Bounds from the relative motion of a pair: 20 bosons in a 3D trap at coupling 0.3

In the 3D continuum and in oscillator units, 20 bosons have H = Σ (pᵢ² + rᵢ²)/2 + Σ 0.3/rᵢⱼ, with 190 pairs. Bound the lowest energy E.

Final and intermediate bounds are rounded outwards (lower ones down, upper ones up), with their coefficients rounded in the safe direction. Gaps come from the printed bounds.

1. Hall and Post's identity. Σ pᵢ² = ((Σ pᵢ)² + Σ (pᵢ − pⱼ)²)/20, and the same holds for positions. So H is the centre of mass, at 3/2, plus 1/10 of a sum over pairs of h = −∇² + r²/4 + 3/r.

2. The pair. If φu > 0 and Q = r(h − ε)(φu)/φ ≥ 0, then h ≥ ε at that angular momentum, by Barta's inequality. The polynomial u is the series solution of Q = 0, cut off and rounded down.
ε = 3.29, φ = exp(−0.205r²): Q = −ru″ − (2 − 0.82r²)u′ + (3 − 2.06r + 0.0819r³)u.
Then u = 1 + 1.5r gives Q ≥ 2.44r − 1.86r² + 0.0819r³ + 0.122r⁴ ≥ r(r − 2.042)²(0.58014 + 0.122r), term by term.
Hence E ≥ 3/2 + 19·3.29 = 64.01.

3. A tangent instead. 1/r is convex in r², so 1/r ≥ 3/(2d) − r²/(2d³) for any d > 0, which leaves a solvable oscillator. The sum of rᵢⱼ² is the particle number times the sum of squared distances from the centre of mass, so only the relative modes soften, to a frequency Ω. Here Ω² = 1 − 6/d³ and the constant is 85.5/d. Filling shells, the relative modes give at least (57/2)Ω. At and near the optimized d:
d = 1.9: Ω = √(1 − 6/1.9³) ≥ 0.3538 and E ≥ 3/2 + (57/2)·0.3538 + 85.5/1.9 ≥ 56.58
d = 2.2: Ω = √(1 − 6/2.2³) ≥ 0.6606 and E ≥ 3/2 + (57/2)·0.6606 + 85.5/2.2 ≥ 59.19
d = 2.7: Ω = √(1 − 6/2.7³) ≥ 0.8337 and E ≥ 3/2 + (57/2)·0.8337 + 85.5/2.7 ≥ 56.92

4. A trial state. With all 20 in exp(−r²/2), the relative motion has the oscillator energy 57/2, half of it kinetic, and Σ⟨1/rᵢⱼ⟩ = 190·√(2/π) ≤ 151.60.

5. The upper bound. Stretching only the relative coordinates by t gives ⟨H⟩ ≤ 3/2 + 57/(4t²) + 57t²/4 + 45.48/t. At t = 1.33, E ≤ 68.96.

Result: 64.01 ≤ E ≤ 68.96. Relative to the trial energy's rise above the free level, 68.96 − 30 = 38.96, the gaps are 12.7% (last polynomial) and 25.1% (tangent). The pair's numerical solution, which guided each ε, would raise 64.01 to 66.38 (uncertified).

Second case. 20 bosons have H = Σ (pᵢ² + rᵢ²)/2 + Σ 1/(2rᵢⱼ), with 190 pairs.

1. Hall and Post's identity. Σ pᵢ² = ((Σ pᵢ)² + Σ (pᵢ − pⱼ)²)/20, and the same holds for positions. So H is the centre of mass, at 3/2, plus 1/10 of a sum over pairs of h = −∇² + r²/4 + 5/r.

2. The pair.
ε = 4.13, φ = exp(−0.16r²): Q = −ru″ − (2 − 0.64r²)u′ + (5 − 3.17r + 0.1476r³)u.
Then u = 1 + 2.5r gives Q ≥ 9.33r − 6.33r² + 0.147r³ + 0.369r⁴ ≥ r(r − 2.263)²(1.8170 + 0.369r), term by term.
ε = 4.34, φ = exp(−0.23r²): Q = −ru″ − (2 − 0.92r²)u′ + (5 − 2.96r + 0.0384r³)u.
Then u = 1 + 2.5r + 1.59r² gives Q ≥ 2.85r² − 1.743r³ + 0.096r⁴ + 0.06105r⁵ ≥ r²(r − 2.61)²(0.4146 + 0.06105r), term by term.
The first polynomial gives E ≥ 3/2 + 19·4.13 = 79.97, and the last E ≥ 3/2 + 19·4.34 = 83.96.

3. A tangent instead. Here Ω² = 1 − 10/d³ and the constant is 142.5/d. Filling shells, the relative modes give at least (57/2)Ω. At and near the optimized d:
d = 2.2: Ω = √(1 − 10/2.2³) ≥ 0.2466 and E ≥ 3/2 + (57/2)·0.2466 + 142.5/2.2 ≥ 73.30
d = 2.4: Ω = √(1 − 10/2.4³) ≥ 0.5259 and E ≥ 3/2 + (57/2)·0.5259 + 142.5/2.4 ≥ 75.86
d = 3: Ω = √(1 − 10/3³) ≥ 0.7934 and E ≥ 3/2 + (57/2)·0.7934 + 142.5/3 ≥ 71.61

4. A trial state. As in the last case.

5. The upper bound. Stretching only the relative coordinates by t gives ⟨H⟩ ≤ 3/2 + 57/(4t²) + 57t²/4 + 75.8/t. At t = 1.5, E ≤ 90.43.

Result: 83.96 ≤ E ≤ 90.43. Relative to the trial energy's rise above the free level, 90.43 − 30 = 60.43, the gaps are 17.3% (first polynomial), 10.7% (last polynomial) and 24.1% (tangent). The pair's numerical solution would raise 83.96 to 85.00 (uncertified).

Third case. 20 bosons have H = Σ (pᵢ² + rᵢ²)/2 + Σ 0.7/rᵢⱼ, with 190 pairs.

1. Hall and Post's identity. Σ pᵢ² = ((Σ pᵢ)² + Σ (pᵢ − pⱼ)²)/20, and the same holds for positions. So H is the centre of mass, at 3/2, plus 1/10 of a sum over pairs of h = −∇² + r²/4 + 7/r.

2. The pair.
ε = 4.9, φ = exp(−0.14r²): Q = −ru″ − (2 − 0.56r²)u′ + (7 − 4.06r + 0.1716r³)u.
Then u = 1 + 3.5r gives Q ≥ 20.4r − 12.3r² + 0.171r³ + 0.600r⁴ ≥ r(r − 2.521)²(3.1962 + 0.600r), term by term.
ε = 5.14, φ = exp(−0.205r²): Q = −ru″ − (2 − 0.82r²)u′ + (7 − 3.91r + 0.0819r³)u.
Then u = 1 + 3.5r + 3.43r² gives Q ≥ 0.01r + 13.19r² − 7.705r³ + 0.2866r⁴ + 0.2809r⁵ ≥ r²(r − 2.703)²(1.8051 + 0.2809r), term by term.
ε = 5.239, φ = exp(−0.24r²): Q = −ru″ − (2 − 0.96r²)u′ + (7 − 3.799r + 0.0196r³)u.
Then u = 1 + 3.5r + 3.450r² + 1.184r³ gives Q ≥ 0.001r + 0.0055r² + 1.8250r³ − 1.0195r⁴ + 0.06762r⁵ + 0.023206r⁶ ≥ r³(r − 2.977)²(0.20578 + 0.023206r), term by term.
The first polynomial gives E ≥ 3/2 + 19·4.9 = 94.6, and the last E ≥ 3/2 + 19·5.239 ≥ 101.04.

3. A tangent instead. Here Ω² = 1 − 14/d³ and the constant is 199.5/d. Filling shells, the relative modes give at least (57/2)Ω. At and near the optimized d:
d = 2.6: Ω = √(1 − 14/2.6³) ≥ 0.4510 and E ≥ 3/2 + (57/2)·0.4510 + 199.5/2.6 ≥ 91.08
d = 3.2: Ω = √(1 − 14/3.2³) ≥ 0.7568 and E ≥ 3/2 + (57/2)·0.7568 + 199.5/3.2 ≥ 85.41

4. A trial state. As in the last case.

5. The upper bound. Stretching only the relative coordinates by t gives ⟨H⟩ ≤ 3/2 + 57/(4t²) + 57t²/4 + 106.12/t. At t = 1.63, E ≤ 109.83.

Result: 101.04 ≤ E ≤ 109.83. Relative to the trial energy's rise above the free level, 109.83 − 30 = 79.83, the gaps are 19.1% (first polynomial), 11.0% (last polynomial) and 23.5% (tangent). The pair's numerical solution would raise 101.04 to 101.43 (uncertified).